Bose–Bose mixture on the triangular superlattice at filling 1/2 + 1/4

Each site of the infinite triangular superlattice (a triangular lattice with A on one of its three sublattices and B on the others) holds any number of bosons a and b, with n = n_a + n_b. An A site (1/3 of all) has 6 AB bonds, and a B site has 3 AB bonds and 3 BB bonds.
H = −Σ_AB K_ij − ½ Σ_BB K_ij + Σ u_i, with K_ij = a_i†a_j + b_i†b_j + h.c. and u = 6n_a(n_a − 1) + 6n_b(n_b − 1) + 18n_a n_b, to which B sites add −5n.
Bound e, the lowest energy per site at mean density ⟨n_a⟩ = 1/2 and ⟨n_b⟩ = 1/4.

Bounds and percentage ranges are rounded outwards (lower ends down, upper ends up), and the tail's coefficients down. Gaps and other percentages come from the printed numbers.

Anderson's bound writes H as a sum of overlapping cluster Hamiltonians h, each at least its lowest level. A chemical potential handles the density: replacing u by v = u + 3.22n shifts e by 2.415. Each h conserves N = Σ n, so small N can be diagonalized (levels at or near the minimum are rounded down, to certified floors). For the tail of large N, h is bounded by a sum of one-site floors, since ±K_ij ≤ n_i + n_j, and minimizing over the composition gives u ≥ 6n² − 6n before the shift on B.
An AB bond, from A to B, has h = −K₁₂ + (1/6)v₁ + (2/9)v₂. On |0, ab⟩, |b, a⟩, |a, b⟩, |ab, 0⟩ it is [722/225, −1, −1, 0; −1, 127/900, 0, −1; −1, 0, 127/900, −1; 0, −1, −1, 611/150]. For N = 0…2 the lowest levels, with their (N_a, N_b), are 0, −1.0328 (1, 0), −1.0335 (2, 0). For whole n the floor is n² − (439/300)n ≥ n − 439/300 on A and (4/3)n² − (614/225)n ≥ n − 539/225 on B, so h ≥ N − 3.8589, which is at least −0.8589 from N = 3 on.
A BB bond has h = −½K₁₂ + (1/9)(v₁ + v₂). On |a, b⟩, |ab, 0⟩ (symmetrized) it is [−89/225, −1; −1, 361/225]. For N = 0…2 the lowest levels, with their (N_a, N_b), are 0, −0.698 (1, 0), −0.9308 (2, 0). For whole n the floor is (2/3)n² − (307/225)n ≥ 0.6n − 292/225 on each end, so h ≥ 0.6N − 584/225, which is at least −0.7956 from N = 3 on.
So e ≥ −2.415 + 2 × (−1.0335) − 0.9308 ≥ −5.413.

For the star of bonds around an A site, let h be 0.72u + 2.18n at the centre, plus the mean of 0.76u + 3.04n − 3.9K over its 6 AB neighbours. For N = 0…8 the lowest levels, with their (N_a, N_b), are 0, −0.939 (1, 0), −1.637 (2, 0), −2.157 (3, 0), −2.515 (4, 0), −2.7057 (5, 0), −2.698 (6, 0), −2.418 (7, 0), −1.836 (8, 0), and none is below −1.001 from there to N = 11. For whole n the floor is 4.32n² − 6.04n ≥ 0.75n − 2.47 on the centre and 0.76n² − (461/300)n ≥ 0.75n − 23/15 on each of 6 tips, so h ≥ 0.75N − 11.67, which is at least −2.67 from N = 12 on.
For the star of bonds around a B site, let h be 0.46u + 1.37n at the centre, plus the mean of 0.14u + 0.705n − 1.05K over its 3 AB neighbours, plus the mean of 0.16u + 0.7n − 0.75K over its 3 BB neighbours. For N = 0…8 the lowest levels, with their (N_a, N_b), are 0, −1.314 (1, 0), −1.62 (2, 0), −1.812 (3, 0), −1.911 (4, 0), −1.9173 (5, 0), −1.827 (6, 0), −1.633 (7, 0), −1.328 (8, 0), and none is below −0.919 from there to N = 11. For whole n the floor is 2.76n² − 5.49n ≥ 0.45n − 3.18 on the centre, 0.28n² − 0.395n ≥ 0.45n − 0.57 on each of 3 tips and 0.32n² − (181/300)n ≥ 0.45n − 62/75 on each of 3 tips, so h ≥ 0.45N − 7.37, which is at least −1.97 from N = 12 on.
The stars add up to H with u replaced by u + 3.59n, so e ≥ −2.6925 + 1/3 × (−2.7057) + 2/3 × (−1.97) ≥ −4.908.

Trial states bound e from above. The best Gutzwiller product of one-site states that was found without phase separation has probabilities P(0), P(1), … ≈ 0.519, 0.445, 0.035, 0.001, <0.001, … with |⟨a⟩| = 0.55 and |⟨b⟩| = 0.38 on A, and 0.210, 0.715, 0.074, 0.001, <0.001, … with |⟨a⟩| = 0.60 and |⟨b⟩| = 0.41 on B. From its unrounded amplitudes, on-site energy −2.008 and hopping −2.448 give e ≤ −4.456. Products of clusters of 2 sites, holding 1/6 of the AB bonds and 1/6 of the BB bonds, give −4.469. Those of 3 sites, holding 1/3 of the AB bonds and 1/3 of the BB bonds, give −4.486. Separating the species, each at density 3/4, in a cluster product, gives 2/3 × (−4.640) + 1/3 × (−4.640), or e ≤ −4.640.

In the table, a cluster's bonds first have equal weights within a class, each with its share of its ends. Then each u, n_a, n_b and bond gets its own weight. The chemical potential is optimized for every entry. Sectors up to the listed N are certified one by one, on symmetric states, which hold the lowest level by Perron–Frobenius. An asterisk means that the tail's floor is reached, so a higher N could do better. Gaps from the reweighted bounds to −4.640 are relative to T = 2.67, the size of the hopping energy in the phase-separated state.
clusters | sites | N ≤ | states in the largest sector | e ≥ (equal) | e ≥ (reweighted) | gap | seconds
bonds | 2, 2 | 18 | 100 | −5.412 | −5.349 | 27% | 4
pairs of adjacent bonds of one class | 3, 3, 3 | 6 | 52 | −5.249 | −5.176 | 20% | 1
triangles | 3 | 6 | 52 | −5.150 | −5.150 | 19% | 0.2
two triangles on one bond | 4, 4 | 7 | 377 | −5.073 | −5.030 | 15% | 2
stars | 7, 7 | 11 | 21942 | −4.882 | −4.871* | 8.7% | 67

For the stars, leaving the weights of n, of u or of the bonds unoptimized gives −4.873, −4.876 or −4.871. With all weights free, also making equivalent sites agree on every P(n) up to n = 4 adds nothing visible. Thus −4.871 ≤ e ≤ −4.640, and the Gutzwiller bound is too high by 6.8% to 16% of T.

With the hopping scaled by s, using reweighted two triangles on one bond:
s | e ≥ | Gutzwiller e ≤
1/4 | −3.435 | −3.369
1/2 | −3.773 | −3.529
3/4 | −4.333 | −3.905
5/4 | −5.802 | −5.112
3/2 | −6.619 | −5.835
2 | −8.330 | −7.403
As e is concave in s, the true hopping energy at s = 1 is at least (−8.33 + 4.64)/1 = −3.69 and at most (−4.64 + 3.773)/0.5 = −1.734.